A quantum dot of 15 unit cubes in three layers

Layer 1:
A · ·
B · ·
C D E

Layer 2:
F · ·
G H ·
I J K

Layer 3:
· · ·
L M ·
N O ·

Layers are stacked along z, with x to the right and y up the page. Bound the lowest eigenvalue λ of the continuum −∇² in the union of A to O, with ψ = 0 on its surface. Which shared faces matter most to the lower bound?

Bounds are rounded outwards (lower ones down, upper ones up). Gaps and losses come from the printed bounds.

Enlarging the dot lowers λ, so the enclosing 3×3×3 box gives λ ≥ π²(1/9 + 1/9 + 1/9) ≥ 3.289. The ball of the same volume 15, with a radius just under 1.5300, lies lower too (Faber–Krahn), so λ ≥ π²/1.5300² ≥ 4.216. Along a wall-to-wall chord of length ℓ, the kinetic energy is at least π²/ℓ² per unit probability. Summed over the axis-parallel chords through a point, 1/ℓ² is 1/9 + 1/9 + 1/9 = 1/3 in C and I; 1/9 + 1/9 + 1/4 = 17/36 in G and J; 1/9 + 1/4 + 1/4 = 11/18 in L, N and O; 1/4 + 1/4 + 1/4 = 3/4 in H and M; 1/9 + 1/9 + 1 = 11/9 in B and D; 1/9 + 1/4 + 1 = 49/36 in A, E, F and K. So λ ≥ π²/3 ≥ 3.289.

A plane section, which costs at least its own lowest level (certified separately), can replace two of the chords. Each cube then pays for its section and for the chord normal to it.

normal | sections and their lower bounds | a cheapest cube | λ ≥
x | ABCFGILN 2.72; DHJMO 4.69; EK 12.33 | C: 2.72 + π²/9 | 3.81
y | CDEIJKNO 2.72; BGHLM 4.69; AF 12.33 | C: 2.72 + π²/9 | 3.81
z | FGHIJK 4.48; LMNO 4.93; ABCDE 9.18 | G: 4.48 + π²/9 | 5.57

The inscribed 2×2×2 box GHIJLMNO gives λ ≤ 3π²/4 ≤ 7.403. A better trial state mixes the normalized ground states of three boxes, each extended by zero: u₁ on GHIJLMNO (2×2×2, level 7.403), u₂ on ABCFGI (1×3×2, level 13.44) and u₃ on CDEIJK (3×1×2, level 13.44). Where they overlap, (∫uᵢuⱼ, ∫∇uᵢ·∇uⱼ) is (0.154, 0.170) for u₁u₂ and u₁u₃; (0.128, 0.598) for u₂u₃. These are rounded to the safe side, and ψ = 10u₁ + u₂ + 2u₃ has ∫ψ² ≥ 114.752 and ∫|∇ψ|² ≤ 820.092, so λ ≤ 7.147.

Hersch's method gives each shared face its own number p, and adds p∫ψ² over that face to the energy on one side and −p∫ψ² on the other, which changes nothing in total. Each cube then separates into intervals with these Robin coefficients at their ends (∞ at walls), and λ is at least the lowest cube's level. The table gives each interval's two coefficients and its ground state, with rounded constants and coordinates measured within the cube, and adds up the exact levels, each rounded down.

cube | x ends: ground state | y | z | level ≥
A | (∞, ∞): sin(πx) | (−1.31, ∞): sinh(0.995(1−y)) | (∞, −1.72): sinh(1.58z) | 9.86 − 0.99 − 2.50 = 6.37
B | (∞, ∞): sin(πx) | (−0.68, 1.31): sinh(0.465(1−y) + 0.37) | (∞, −1.91): sinh(1.81z) | 9.86 − 0.22 − 3.28 = 6.36
C | (∞, 0.68): sin(1.91x) | (∞, 0.68): sin(1.91y) | (∞, −1.29): sinh(0.960z) | 3.65 + 3.65 − 0.93 = 6.37
D | (−0.68, 1.31): sinh(0.465(1−x) + 0.37) | (∞, ∞): sin(πy) | (∞, −1.91): sinh(1.81z) | −0.22 + 9.86 − 3.28 = 6.36
E | (−1.31, ∞): sinh(0.995(1−x)) | (∞, ∞): sin(πy) | (∞, −1.72): sinh(1.58z) | −0.99 + 9.86 − 2.50 = 6.37
F | (∞, ∞): sin(πx) | (−2.92, ∞): sinh(2.90(1−y)) | (1.72, ∞): sin(2.23(1−z)) | 9.86 − 8.43 + 4.96 = 6.39
G | (∞, 0.45): sin(1.81x) | (−0.05, 2.92): sin(1.15(1−y) + 0.38) | (1.91, 0.51): cos(1.33z − 0.96) | 3.29 + 1.32 + 1.76 = 6.37
H | (−0.45, ∞): sin(1.22(1−x)) | (−0.45, ∞): sin(1.22(1−y)) | (∞, 0.53): sin(1.85z) | 1.47 + 1.47 + 3.42 = 6.36
I | (∞, 0.05): sin(1.60x) | (∞, 0.05): sin(1.60y) | (1.29, 0.29): cos(1.11z − 0.86) | 2.56 + 2.56 + 1.23 = 6.35
J | (−0.05, 2.92): sin(1.15(1−x) + 0.38) | (∞, 0.45): sin(1.81y) | (1.91, 0.51): cos(1.33z − 0.96) | 1.32 + 3.29 + 1.76 = 6.37
K | (−2.92, ∞): sinh(2.90(1−x)) | (∞, ∞): sin(πy) | (1.72, ∞): sin(2.23(1−z)) | −8.43 + 9.86 + 4.96 = 6.39
L | (∞, −0.04): sin(1.54x) | (0.1, ∞): sin(1.63(1−y)) | (−0.51, ∞): sin(1.15(1−z)) | 2.38 + 2.66 + 1.33 = 6.37
M | (0.04, ∞): sin(1.60(1−x)) | (0.04, ∞): sin(1.60(1−y)) | (−0.53, ∞): sin(1.13(1−z)) | 2.54 + 2.54 + 1.28 = 6.36
N | (∞, −0.1): sin(1.50x) | (∞, −0.1): sin(1.50y) | (−0.29, ∞): sin(1.36(1−z)) | 2.26 + 2.26 + 1.85 = 6.37
O | (0.1, ∞): sin(1.63(1−x)) | (∞, −0.04): sin(1.54y) | (−0.51, ∞): sin(1.15(1−z)) | 2.66 + 2.38 + 1.33 = 6.37

Hence λ ≥ 6.35, set by I, which beats the planes' 5.57. Subdividing tightens this. Each row below uses the optimal p on its grid for the lower bound, and Rayleigh–Ritz with piecewise triquadratic functions for the upper one. Graded parts grow as 1:3:5 from both ends.

parts per side | numbers p | functions | lower | upper | gap/upper | time
1 | 23 | 49 | 6.38 | 6.89 | 7.4% | 10 ms
2 equal | 272 | 643 | 6.52 | 6.79 | 4.0% | 50 ms
4 equal | 2528 | 6343 | 6.63 | 6.76 | 1.9% | 0.6 s
4 graded | 2528 | 6343 | 6.666 | 6.750 | 1.2% | 0.5 s
6 graded | 8928 | 22859 | 6.702 | 6.745 | 0.64% | 5.1 s

The undivided cubes give 6.381 with optimal p. Here one face at a time is held at p = 0, a plain Neumann cut, and the others are re-optimized.

face | size of its best p | λ ≥ | loss
F–G or J–K | 2.93 | 6.097 | 0.284
B–G or D–J | 1.91 | 6.144 | 0.237
C–I | 1.29 | 6.266 | 0.115
G–H or H–J | 0.45 | 6.312 | 0.069
H–M | 0.53 | 6.330 | 0.051
G–L or J–O | 0.51 | 6.330 | 0.051
A–F or E–K | 1.72 | 6.367 | 0.014
B–C or C–D | 0.68 | 6.368 | 0.013
I–N | 0.29 | 6.368 | 0.013
A–B or D–E | 1.31 | 6.373 | 0.008
L–N or N–O | 0.10 | 6.379 | 0.002
G–I or I–J | 0.05 | 6.380 | 0.001
L–M or M–O | 0.04 | 6.381 | <0.001